Nine quantum particles joined as a wheel with eight spokes: bounds from springs

Nine distinguishable particles of mass 1, except that number 9 has mass 2, move in the three-dimensional continuum at zero total momentum. They are bonded along 12, 13, 14, 15, 16, 17, 18, 19, 23, 29, 34, 45, 56, 67, 78, 89, and H = Σpᵢ²/2mᵢ + Σ_bonds v(r), with ħ = 1. Bound the ground-state energy E for v = −1/r and v = r.

Bounds are rounded outwards (lower ones down, upper ones up), and the constants in their formulas in the safe direction. Percentages come from the printed numbers.

If the kinetic energy is at least Σap², with each p conjugate to its bond, then E is at least the sum of the lowest levels e(a) of ap² + v. The naive split divides each particle's 1/2m equally among its bonds. Any springs kr²/2 on the bonds give a split that wastes nothing: if their ground state has ⟨r²⟩ = (3/2)D on a bond, then a = kD²/2 and p = Σₗ⟨rₗ·r⟩pₗ/⟨r²⟩ (optimized Hall–Post). In the tables D, a and e are rounded down in turn, and sums count each bond of a row. For k = 1 the normal modes' z = ω² solve (z − 3)(z² − 6z + 7)(2z⁵ − 43z⁴ + 335z³ − 1185z² + 1883z − 1050) = 0, and are 1.21, 1.59, 2.52, 3, 3.94, 4.41, 4.87, 8.95, so Σω = ΣD ≈ 15.0.
bonds | naive a | D | a
12, 18 | 1/16 + 1/6 = 11/48 | 0.89228 | 0.39808
13, 17 | 1/16 + 1/6 = 11/48 | 0.89198 | 0.39781
14, 16 | 1/16 + 1/6 = 11/48 | 0.89127 | 0.39718
15 | 1/16 + 1/6 = 11/48 | 0.89110 | 0.39702
19 | 1/16 + 1/12 = 7/48 | 0.73848 | 0.27267
23, 78 | 1/6 + 1/6 = 1/3 | 1.03248 | 0.53300
29, 89 | 1/6 + 1/12 = 1/4 | 0.89048 | 0.39647
34, 67 | 1/6 + 1/6 = 1/3 | 1.03469 | 0.53529
45, 56 | 1/6 + 1/6 = 1/3 | 1.03482 | 0.53542

For v = −1/r, scaling gives e(a) = −0.25/a. The best springs obey k ∝ 1/D^(3/2), solved by iteration (0.09 s) and rounded.
bond | naive e | e at k = 1 | tuned k | D | a | e
12 (×2) | −1.0910 | −0.6281 | 0.64 | 1.1339 | 0.4114 | −0.6077
13 (×2) | −1.0910 | −0.6285 | 0.56 | 1.2314 | 0.4245 | −0.5890
14 (×2) | −1.0910 | −0.6295 | 0.55 | 1.2523 | 0.4312 | −0.5798
15 | −1.0910 | −0.6297 | 0.55 | 1.2538 | 0.4323 | −0.5784
19 | −1.7143 | −0.9169 | 1 | 0.8394 | 0.3522 | −0.7099
23 (×2) | −0.7500 | −0.4691 | 0.44 | 1.4561 | 0.4664 | −0.5361
29 (×2) | −1.0000 | −0.6306 | 0.68 | 1.0869 | 0.4016 | −0.6226
34 (×2) | −0.7500 | −0.4671 | 0.4 | 1.5417 | 0.4753 | −0.5260
45 (×2) | −0.7500 | −0.4670 | 0.4 | 1.5525 | 0.4820 | −0.5187
Summing over bonds gives E ≥ −15.8513 (naive), −9.3864 (k = 1) and −9.2481 (tuned k). Parabolas α + 0.249 kr²/2 that touch v lie above it, so envelope theory gives Σα + (3/2)Σω ≤ −12.3217 + 16.4588 × √0.249, and E ≤ −4.1087. A Gaussian with variances sD has ⟨H⟩ ≤ 4.1147/s − 11.364/√s, so E ≤ −7.8462 at s = 0.524. Write it as exp(−ρ²/4s). Any function of this hyperradius ρ sees at most −0.68579∇² − 53.910/ρ in 24 dimensions, the operator that reproduces those terms, so E ≤ −8.0110.
Thus −9.2481 ≤ E ≤ −8.0110. Relative to the best upper bound, the three splits fall short by 98%, 17% and 15%, and the envelope misses by 49%. Tuning the springs closes 10% of the gap left at k = 1.

For v = r, scaling gives e(a) ≥ 2.3381 a^(1/3). The best springs obey k ∝ 1/√D, solved by iteration (0.1 s) and rounded.
bond | naive e | e at k = 1 | tuned k | D | a | e
12 (×2) | 1.430 | 1.71996 | 0.9 | 0.94465 | 0.40156 | 1.72496
13 (×2) | 1.430 | 1.71957 | 0.89 | 0.95527 | 0.40608 | 1.73141
14 (×2) | 1.430 | 1.71866 | 0.89 | 0.95640 | 0.40704 | 1.73277
15 | 1.430 | 1.71843 | 0.89 | 0.95640 | 0.40704 | 1.73277
19 | 1.230 | 1.51615 | 1 | 0.76295 | 0.29104 | 1.54946
23 (×2) | 1.621 | 1.89571 | 0.83 | 1.11668 | 0.51749 | 1.87714
29 (×2) | 1.472 | 1.71764 | 0.9 | 0.93711 | 0.39517 | 1.71576
34 (×2) | 1.621 | 1.89842 | 0.82 | 1.12757 | 0.52127 | 1.88170
45 (×2) | 1.621 | 1.89857 | 0.82 | 1.12856 | 0.52219 | 1.88280
Summing over bonds gives E ≥ 23.910 (naive), 28.37164 (k = 1) and 28.37531 (tuned k). Parabolas α + 0.916 kr²/2 that touch v lie above it, so envelope theory gives Σα + (3/2)Σω ≤ 10.017 + 20.937 × √0.916, and E ≤ 30.056. A Gaussian with variances sD has ⟨H⟩ ≤ 5.2343/s + 25.539 √s, so E ≤ 28.458 at s = 0.552. Functions of its hyperradius see at most −0.87239∇² + 5.2677 ρ in 24 dimensions, so E ≤ 28.444.
Thus 28.37531 ≤ E ≤ 28.444. Relative to the best upper bound, the three splits fall short by 16%, 0.25% and 0.24%, and the envelope misses by 5.7%. Tuning the springs closes 5% of the gap left at k = 1.